Beyond T2 with three-electron density matrices: HBeNH₂ with Be–N at 2.6 Å, (6e, 7o)

The model geometry is planar C2v, with these bond lengths in Å: Be–N 1.51; Be–H1 1.34; N–H2, N–H3 1.01. Angles: N–Be–H1 180°, H2–N–Be 125°. From there Be–N is set to 2.6 Å, the pieces moving rigidly. H is the Coulomb Hamiltonian of 6 electrons in the 7 natural orbitals of a ¹A₁ CASSCF/def2-SVP solution, with 4 inner orbitals (3 a₁, 1 b₂) kept full. This finite model is defined by its integrals in double precision, and its lower bounds say nothing about the continuum.

Orbitals (C2v labels; main atomic weights; outer means beyond the valence shells):
1 (a₁): σ(Be–H1); H1 1s 66%, Be 2s 27%
2 (b₁): N 2pπ
3 (a₁): σ(Be–N); N 2p 55%, N 2s 19%
4 (a₁): σ*(Be–N); Be 2s 41%, Be 2p 21%, N 2p 19%
5 (b₁): partly outer N p
6 (a₁): σ*(Be–H1); Be 2p 58%, H1 1s 23%
7 (b₂): partly outer H1 p

The determinant Φ with occupations |2220000⟩ lies at −70.6214 hartree. E is H's lowest singlet eigenvalue, in millihartree (mEh) from there, and −E will be called the correlation energy. How much of the gap that the two-electron conditions leave do the four three-electron conditions close, and which of them matter?

Energy bounds are rounded outwards (lower ones down, upper ones up). The gaps and percentages that follow come from the printed numbers.

⟨H⟩ is linear in the one- and two-electron density matrices (the moments), so its minimum under conditions that every state obeys is a lower bound, here certified in interval arithmetic. The minimizing moments are called the optimum. With annihilators a, occupations n = a†a and their total N, ⟨B†B⟩ ≥ 0 for any linear combination B of monomials aa (D), a†a† (Q) or a†a (G). For aaa (T1) or a†aa (T2), the three-electron terms cancel in ⟨B†B + BB†⟩ ≥ 0. The moments are spin-invariant, and obey the sum rules ⟨X(N − 6)⟩ = ⟨XS_z⟩ = 0 for X = 1 or a†a.

Full CI (152 ¹A₁ functions) gives a state Ψ with the leading weights |2220000⟩ 0.938, |2202000⟩ 0.028, |2111100⟩ 0.013, |0220020⟩ 0.0065, |2020200⟩ 0.0057, |0221010⟩ 0.0026. Ψ proves E ≤ −78.2983 and is numerically exact, so a lower bound's gap to that is its own slack. With two-electron moments alone:
conditions | E ≥ | gap | gap over −E | seconds
DQG | −81.38 | 3.0817 | 3.9% | 0.2
DQG+T1 | −79.524 | 1.2257 | 1.6% | 0.3
DQG+T1+T2 | −78.4397 | 0.1414 | 0.18% | 1.1

T1 and T2 each ask only that a sum of two squares be positive. With three-electron moments as further unknowns, each square can be held positive alone: ⟨B†B⟩ ≥ 0 for B of type aaa (D3) and a†a†a† (Q3), which add up to T1, and a†aa (E3) and a†a†a (F3), which add up to T2. The sum rules, now also with X = a†a†aa, tie the 20 electron triples to the 15 pairs. The unknowns grow from 245 to 2,255, and the new conditions are matrices of these sizes, by spatial symmetry.
operators | a₁ | a₂ | b₁ | b₂
D3, Q3, spin 1/2 | 40 | 16 | 36 | 20
D3, Q3, spin 3/2 | 8 | 8 | 12 | 7
E3, F3, spin 1/2 | 124 | 48 | 110 | 61
E3, F3, spin 3/2 | 48 | 24 | 48 | 27

Each line below adds some of them to DQG+T1+T2. An eigenvalue is the least value of a condition's mean square over B with coefficients of norm 1, and the last column has those below −10⁻⁵ of the conditions left out, at the optimum found. That optimum is uncertified. Its three-electron moments do not enter ⟨H⟩ and need not be unique, so one violated inequality can sometimes be mended at no cost, even where the whole condition cannot.
added | E ≥ | gap over −E | share of the DQG+T1+T2 gap closed | seconds | eigenvalues
D3 and Q3 | −78.4397 | 0.18% | 0% | 14 | E3 −0.0023, F3 −0.0027
E3 | −78.3040 | 0.0073% | 96% | 20 | Q3 −0.00006, F3 −0.00009
F3 | −78.3102 | 0.015% | 92% | 21 | D3 −0.00043, E3 −0.00056
E3 and F3 | −78.2995 | 0.0015% | 99.2% | 29 | –
all four | −78.2993 | 0.0013% | 99.3% | 23 | –

With D3 and Q3, the optimum violates F3, for example on orbitals 1 [σ(Be–H1)], 3 [σ(Be–N)], 4 [σ*(Be–N)] and 6 [σ*(Be–H1)]. Take B₁ = n₃↑a†₄↑, B₂ = a†₄↑a†₆↑a₁↑, B₃ = a†₃↑a†₃↓a₄↓ and B₄ = a†₁↓a†₄↑a₆↓.
rounded mean of | Ψ | optimum
B₁†B₁ = n₃↑(1−n₄↑) = n₃↑ − n₃↑n₄↑ | 0.95996 | 0.95989
B₂†B₂ = n₁↑(1−n₄↑)(1−n₆↑) | 0.95066 | 0.95064
B₃†B₃ = (1−n₃↑)(1−n₃↓)n₄↓ | 0.02950 | 0.02955
B₄†B₄ = (1−n₁↓)(1−n₄↑)n₆↓ | 0.00676 | 0.00675
B₁†B₂ = n₃↑(1−n₄↑)a†₆↑a₁↑ | 0.00015 | 0.00022
B₁†B₃ = −a†₃↑a₄↑a₃↑a†₃↑a†₃↓a₄↓ = −a†₃↑a†₃↓a₄↓a₄↑ | 0.16624 | 0.16621
B₁†B₄ = −n₃↑(1−n₄↑)a†₁↓a₆↓ | −0.00012 | −0.00016
B₂†B₃ = a†₁↑a₆↑a₄↑a†₃↑a†₃↓a₄↓ = −a†₁↑a†₃↑a†₃↓a₆↑a₄↓a₄↑ | −0.00060 | −0.00429
B₂†B₄ = −(1−n₄↑)a†₁↑a†₁↓a₆↓a₆↑ | 0.07888 | 0.07882
B₃†B₄ = a†₄↓a₃↓a₃↑a†₁↓a†₄↑a₆↓ = a†₁↓a†₄↑a†₄↓a₆↓a₃↓a₃↑ | −0.00006 | 0.00046
For B = 3B₁ − 2B₂ − 16B₃ + 22B₄, the last column gives ⟨B†B⟩ = 9×0.95989 + 4×0.95064 + 256×0.02955 + 484×0.00675 − 12×0.00022 − 96×0.16621 − 132×0.00016 − 64×0.00429 − 88×0.07882 − 704×0.00046 = −0.24111, against 0.35184 in Ψ. T2 lets this pass, because the optimum's ⟨BB†⟩ is about 262, which makes up for it. Imposing this 4×4 block alone gains next to nothing.

With F3, the optimum violates E3, for example on orbitals 2 [N 2pπ], 3 [σ(Be–N)], 4 [σ*(Be–N)], 5 [partly outer N p], 6 [σ*(Be–H1)] and 7 [partly outer H1 p]. Take B₁ = a†₇↓a₃↑a₂↑, B₂ = a†₇↓a₅↑a₄↑ and B₃ = a†₅↓a₇↑a₆↑.
rounded mean of | Ψ | optimum
B₁†B₁ = n₂↑n₃↑(1−n₇↓) = n₂↑n₃↑ − n₂↑n₃↑n₇↓ | 0.94962 | 0.94960
B₂†B₂ = n₄↑n₅↑(1−n₇↓) | 0.00222 | 0.00223
B₃†B₃ = (1−n₅↓)n₆↑n₇↑ | 0.00000 | 0.00000
B₁†B₂ = (1−n₇↓)a†₂↑a†₃↑a₅↑a₄↑ | 0.03960 | 0.03961
B₁†B₃ = a†₂↑a†₃↑a₇↓a†₅↓a₇↑a₆↑ = −a†₂↑a†₃↑a†₅↓a₇↓a₇↑a₆↑ | 0.00000 | −0.00001
B₂†B₃ = a†₄↑a†₅↑a₇↓a†₅↓a₇↑a₆↑ = −a†₄↑a†₅↑a†₅↓a₇↓a₇↑a₆↑ | 0.00000 | 0.00029
For B = B₁ − 17B₂ + 40B₃, the last column gives ⟨B†B⟩ = 0.94960 + 289×0.00223 + 1600×0.00000 − 34×0.03961 − 80×0.00001 − 1360×0.00029 = −0.14787, against 0.24480 in Ψ. T2 lets this pass, because the optimum's ⟨BB†⟩ is about 22, which makes up for it. Imposing this 3×3 block alone gains next to nothing.

The optima can be compared with Ψ. In this selection, n with no arrow counts both spins, and S is an orbital's spin.
rounded mean of | Ψ | all four | DQG+T1+T2 | DQG
n₁ | 1.975 | 1.975 | 1.975 | 1.974
n₂ | 1.973 | 1.973 | 1.972 | 1.966
n₃ | 1.926 | 1.926 | 1.926 | 1.920
n₄ | 0.077 | 0.077 | 0.077 | 0.088
n₅ | 0.026 | 0.026 | 0.027 | 0.029
n₆ | 0.018 | 0.018 | 0.018 | 0.019
n₇ | 0.004 | 0.004 | 0.004 | 0.004
a†₄↑a†₄↓a₃↓a₃↑ | −0.166 | −0.166 | −0.166 | −0.175
a†₆↑a†₆↓a₁↓a₁↑ | −0.082 | −0.082 | −0.082 | −0.084
a†₅↑a†₅↓a₂↓a₂↑ | −0.078 | −0.078 | −0.079 | −0.084
S₂·S₅ | −0.008 | −0.008 | −0.008 | −0.008
S₃·S₄ | −0.008 | −0.008 | −0.008 | −0.007

So −78.2993 ≤ E ≤ −78.2983. The three-electron conditions divide the gap by about 0.1414/0.0010 = 141, for 21 times the run time.